Local energies for the four-state quantum Potts model on a star with three arms

The bonds ⟨ij⟩ are 1–2, 1–3, 1–4. Each site has one of four colours. A bond with equal colours has energy J, and each change of one site's colour has amplitude −h. Enclose the lowest eigenvalue E₀ for
  (a) J = −1; h = 3
  (b) J = −3; h = 1
  (c) J = 2; h = 1

Bounds are rounded outwards (lower ones down, upper ones up). Percentages come from the rounded numbers as printed.

(a) No off-diagonal element is positive, so by Perron–Frobenius some ground state is nonnegative and has every symmetry. Up to the site permutations (2 3 4) and (2 3), and renaming the colours, the amplitudes (with their weights) are ψ₁ on AAAA (4), ψ₂ on AAAB (36), ψ₃ on AABB (36), ψ₄ on AABC (72), ψ₅ on ABBB (12), ψ₆ on ABBC (72), ψ₇ on ABCD (24). The weight w counts the configurations that share an amplitude. H is symmetric for the squared norm Σ wψ², and ⟨H⟩ = Σ wψ(Hψ)/Σ wψ². On the amplitudes, H acts as
  (Hψ)₁ = −3ψ₁ − 27ψ₂ − 9ψ₅
  (Hψ)₂ = −3ψ₁ − 8ψ₂ − 9ψ₃ − 12ψ₄ − 6ψ₆
  (Hψ)₃ = −9ψ₂ − ψ₃ − 12ψ₄ − 3ψ₅ − 12ψ₆
  (Hψ)₄ = −6ψ₂ − 6ψ₃ − 13ψ₄ − 6ψ₆ − 6ψ₇
  (Hψ)₅ = −3ψ₁ − 9ψ₃ − 6ψ₅ − 18ψ₆
  (Hψ)₆ = −3ψ₂ − 6ψ₃ − 6ψ₄ − 3ψ₅ − 12ψ₆ − 6ψ₇
  (Hψ)₇ = −18ψ₄ − 18ψ₆
The row sums are −39, −38, −37, −37, −36, −36, −36, so E₀ ≥ −39 (Gershgorin).

For any positive ψ, the lowest level is a weighted average of the entry-by-entry ratios Hψ/ψ, as the overlap of ψ with that nonnegative ground state shows. So the least ratio is a lower bound (Barta), while ⟨H⟩ is an upper bound. ψ = (20, 19, 18, 18, 17, 17, 17) gives Hψ = (−726, −692, −660, −660, −630, −630, −630), with ratios of about −36.3, −36.42, −36.67, −36.67, −37.06, −37.06, −37.06. The least gives E₀ ≥ −630/17 ≥ −37.0589, and ⟨H⟩ = (−58080 − 473328 − 427680 − 855360 − 128520 − 771120 − 257040)/(1600 + 12996 + 11664 + 23328 + 3468 + 20808 + 6936) ≤ −36.7713.

ψ = (74, 71, 68, 68, 65, 65, 65) gives Hψ = (−2724, −2608, −2498, −2498, −2394, −2394, −2394), with ratios of about −36.81, −36.73, −36.74, −36.74, −36.83, −36.83, −36.83. The least gives E₀ ≥ −2394/65 ≥ −36.8308, and ⟨H⟩ = (−806304 − 6666048 − 6115104 − 12230208 − 1867320 − 11203920 − 3734640)/(21904 + 181476 + 166464 + 332928 + 50700 + 304200 + 101400) ≤ −36.7738.

Hence −36.8308 ≤ E₀ ≤ −36.7738, a gap of 0.17% of the trial energy's depth below the best unsymmetrized configuration (at −3). Numerically (uncertified) E₀ ≈ −36.7739, so the lower bound has over 99% of the slack.

(b) Now
  (Hψ)₁ = −9ψ₁ − 9ψ₂ − 3ψ₅
  (Hψ)₂ = −ψ₁ − 8ψ₂ − 3ψ₃ − 4ψ₄ − 2ψ₆
  (Hψ)₃ = −3ψ₂ − 3ψ₃ − 4ψ₄ − ψ₅ − 4ψ₆
  (Hψ)₄ = −2ψ₂ − 2ψ₃ − 7ψ₄ − 2ψ₆ − 2ψ₇
  (Hψ)₅ = −ψ₁ − 3ψ₃ − 2ψ₅ − 6ψ₆
  (Hψ)₆ = −ψ₂ − 2ψ₃ − 2ψ₄ − ψ₅ − 4ψ₆ − 2ψ₇
  (Hψ)₇ = −6ψ₄ − 6ψ₆
The row sums are −21, −18, −15, −15, −12, −12, −12, so E₀ ≥ −21.

ψ = (6, 4, 3, 3, 2, 2, 2) gives Hψ = (−96, −63, −43, −43, −31, −30, −30), with ratios of about −16, −15.75, −14.33, −14.33, −15.5, −15, −15. The least gives E₀ ≥ −16, and ⟨H⟩ = (−2304 − 9072 − 4644 − 9288 − 744 − 4320 − 1440)/(144 + 576 + 324 + 648 + 48 + 288 + 96) = −2651/177 ≤ −14.9774.

ψ = (10, 6, 4, 4, 3, 3, 3) gives Hψ = (−153, −92, −61, −60, −46, −43, −42), with ratios of about −15.3, −15.33, −15.25, −15, −15.33, −14.33, −14. The least gives E₀ ≥ −46/3 ≥ −15.3334, and ⟨H⟩ = (−6120 − 19872 − 8784 − 17280 − 1656 − 9288 − 3024)/(400 + 1296 + 576 + 1152 + 108 + 648 + 216) = −2358/157 ≤ −15.0191.

ψ = (88, 51, 33, 32, 25, 23, 22) gives Hψ = (−1326, −769, −497, −482, −375, −342, −330), with ratios of about −15.07, −15.08, −15.06, −15.06, −15, −14.87, −15. The least gives E₀ ≥ −769/51 ≥ −15.0785, and ⟨H⟩ = (−466752 − 1411884 − 590436 − 1110528 − 112500 − 566352 − 174240)/(30976 + 93636 + 39204 + 73728 + 7500 + 38088 + 11616) ≤ −15.0389.

Hence −15.0785 ≤ E₀ ≤ −15.0389, a gap of 0.66% of the trial energy's depth below the best unsymmetrized configuration (at −9). Numerically E₀ ≈ −15.0394, so the lower bound has 99% of the slack.

(c) Now
  (Hψ)₁ = 6ψ₁ − 9ψ₂ − 3ψ₅
  (Hψ)₂ = −ψ₁ + 2ψ₂ − 3ψ₃ − 4ψ₄ − 2ψ₆
  (Hψ)₃ = −3ψ₂ + 2ψ₃ − 4ψ₄ − ψ₅ − 4ψ₆
  (Hψ)₄ = −2ψ₂ − 2ψ₃ − 2ψ₄ − 2ψ₆ − 2ψ₇
  (Hψ)₅ = −ψ₁ − 3ψ₃ − 2ψ₅ − 6ψ₆
  (Hψ)₆ = −ψ₂ − 2ψ₃ − 2ψ₄ − ψ₅ − 4ψ₆ − 2ψ₇
  (Hψ)₇ = −6ψ₄ − 6ψ₆
The row sums are −6, −8, −10, −10, −12, −12, −12, so E₀ ≥ −12.

ψ = (4, 4, 5, 5, 6, 6, 6) gives Hψ = (−30, −43, −52, −52, −67, −66, −66), with ratios of about −7.5, −10.75, −10.4, −10.4, −11.17, −11, −11. The least gives E₀ ≥ −67/6 ≥ −11.1667, and ⟨H⟩ = (−480 − 6192 − 9360 − 18720 − 4824 − 28512 − 9504)/(64 + 576 + 900 + 1800 + 432 + 2592 + 864) ≤ −10.7349.

ψ = (10, 12, 15, 15, 20, 19, 19) gives Hψ = (−108, −129, −162, −160, −209, −206, −204), with ratios of about −10.8, −10.75, −10.8, −10.67, −10.45, −10.84, −10.74. The least gives E₀ ≥ −206/19 ≥ −10.8422, and ⟨H⟩ = (−4320 − 55728 − 87480 − 172800 − 50160 − 281808 − 93024)/(400 + 5184 + 8100 + 16200 + 4800 + 25992 + 8664) ≤ −10.7487.

ψ = (42, 50, 63, 62, 81, 80, 79) gives Hψ = (−441, −539, −673, −668, −873, −859, −852), with ratios of about −10.5, −10.78, −10.68, −10.77, −10.78, −10.74, −10.78. The least gives E₀ ≥ −852/79 ≥ −10.7849, and ⟨H⟩ = (−74088 − 970200 − 1526364 − 2981952 − 848556 − 4947840 − 1615392)/(7056 + 90000 + 142884 + 276768 + 78732 + 460800 + 149784) ≤ −10.7496.

Hence −10.7849 ≤ E₀ ≤ −10.7496, a gap of 0.33% of the trial energy's depth below the best unsymmetrized configuration (at 0). Numerically E₀ ≈ −10.7498, so the lower bound has over 99% of the slack.